Sums of squares for a spin-½ chain of period two with YXY, Z and X terms

Each cell n ∈ ℤ has two spins ½, with Pauli matrices (Xₙ, Yₙ, Zₙ) and (X′ₙ, Y′ₙ, Z′ₙ), and

H = Σₙ [−YₙX′ₙYₙ₊₁ + 2 Z′ₙ + Xₙ − Zₙ].

Bound the ground-state energy per cell, e, by writing H as a constant plus squares.

Bounds are rounded outwards (lower ones down, upper ones up), but values after ≈ are rounded to the nearest. Gaps come from the printed numbers.

Term by term, e ≥ −5. Anticommuting terms do better: (X₁ − Z₁)² = 2 and (−Y₁X′₁Y₂ + 2Z′₁)² = 5, so e ≥ −√2 − √5 ≥ −3.651.

A square A†A has a nonnegative mean, and a Pauli string's lies in [−1, 1]. Write ≃ for equality once summed over translates.
A = 7 + 7Z′₁ − 2Y₁X′₁Y₂ has A†A = 102 + 98Z′₁ − 28Y₁X′₁Y₂.
B = 10 + 7X₁ − 7Z₁ − 3Y₁X′₁Y₂ has B†B = 207 + 140X₁ − 140Z₁ − 60Y₁X′₁Y₂.
The summand of H is then ≃ (1/49) A†A + (1/140) B†B − 3489/980, so e ≥ −3489/980 ≈ −3.5602.

A better choice:
C = 10 + 3X₁ − 3Z₁ + 9Z′₁ + 3X₁Z′₁ − 3Z₁Z′₁ − 3Y₁X′₁Y₂ has C†C = 226 + 114X₁ − 114Z₁ + 216Z′₁ + 114X₁Z′₁ − 114Z₁Z′₁ + 18X₁Y′₁Y₂ − 60Y₁X′₁Y₂ + 18Z₁Y′₁Y₂.
D = 9 − 6X₂Z′₂ + 6Z₂Z′₂ − X₁Y′₁Y₂ − 3Y₁X′₁Y₂ − Z₁Y′₁Y₂ has D†D = 164 − 6X₁Z′₁ + 6Z₁Z′₁ − 108X₂Z′₂ + 108Z₂Z′₂ − 18X₁Y′₁Y₂ − 54Y₁X′₁Y₂ − 18Z₁Y′₁Y₂ ≃ 164 − 114X₁Z′₁ + 114Z₁Z′₁ − 18X₁Y′₁Y₂ − 54Y₁X′₁Y₂ − 18Z₁Y′₁Y₂.
The summand of H is then ≃ (1/114) C†C + (1/114) D†D − 65/19 + (2/19) Z′₁, so e ≥ −65/19 − 2/19 = −67/19 ≈ −3.5263.

Matrix-product states of bond dimension χ give e ≤ −3.517561 (χ = 2 to 32). From its unrounded means, the best has ⟨C†C⟩ = 0.525 and ⟨D†D⟩ = 0.214. With their weights these contribute 0.00461 + 0.00188 = 0.00649 to its excess of about 0.00875 over −67/19, and the leftover strings the rest. The best product state found has −3.414214, which puts the correlation energy at about 0.103347. Gaps to −3.517561 below are fractions of that.

A semidefinite program finds the best squares built from all strings, of limited length, in a window of sites (ordered 1, 1′, 2, …), with leftover terms of H bounded by their size:

most factors | most sites spanned | window | strings | e ≥ | gap | time
1 | 1 | 4 | 13 | −4.415 | 868% | 0.01 s
1 | 1 | 12 | 37 | −4.415 | 868% | 0.02 s
2 | 2 | 4 | 40 | −3.51816 | 0.58% | 0.03 s
2 | 2 | 10 | 112 | −3.517587 | 0.025% | 0.5 s
2 | 3 | 6 | 100 | −3.517569 | 0.0077% | 0.3 s
3 | 3 | 4 | 112 | −3.51816 | 0.58% | 0.1 s
3 | 3 | 6 | 208 | −3.517569 | 0.0077% | 3 s
2 | 3 | 10 | 184 | −3.517569 | 0.0077% | 7 s

So −3.517569 ≤ e ≤ −3.517561. The lower bound comes from the row (3, 3, 6), by a separate certificate that is not printed.

uncertified mean | best row's optimum | trial state
YₙX′ₙYₙ₊₁ | 0.206 | 0.206
Z′ₙ | −0.978 | −0.978
Xₙ | −0.677 | −0.677
Zₙ | 0.677 | 0.677
XₙZ′ₙ | 0.692 | 0.692
ZₙZ′ₙ | −0.692 | −0.692
XₙY′ₙYₙ₊₁ | −0.141 | −0.141
ZₙY′ₙYₙ₊₁ | −0.141 | −0.141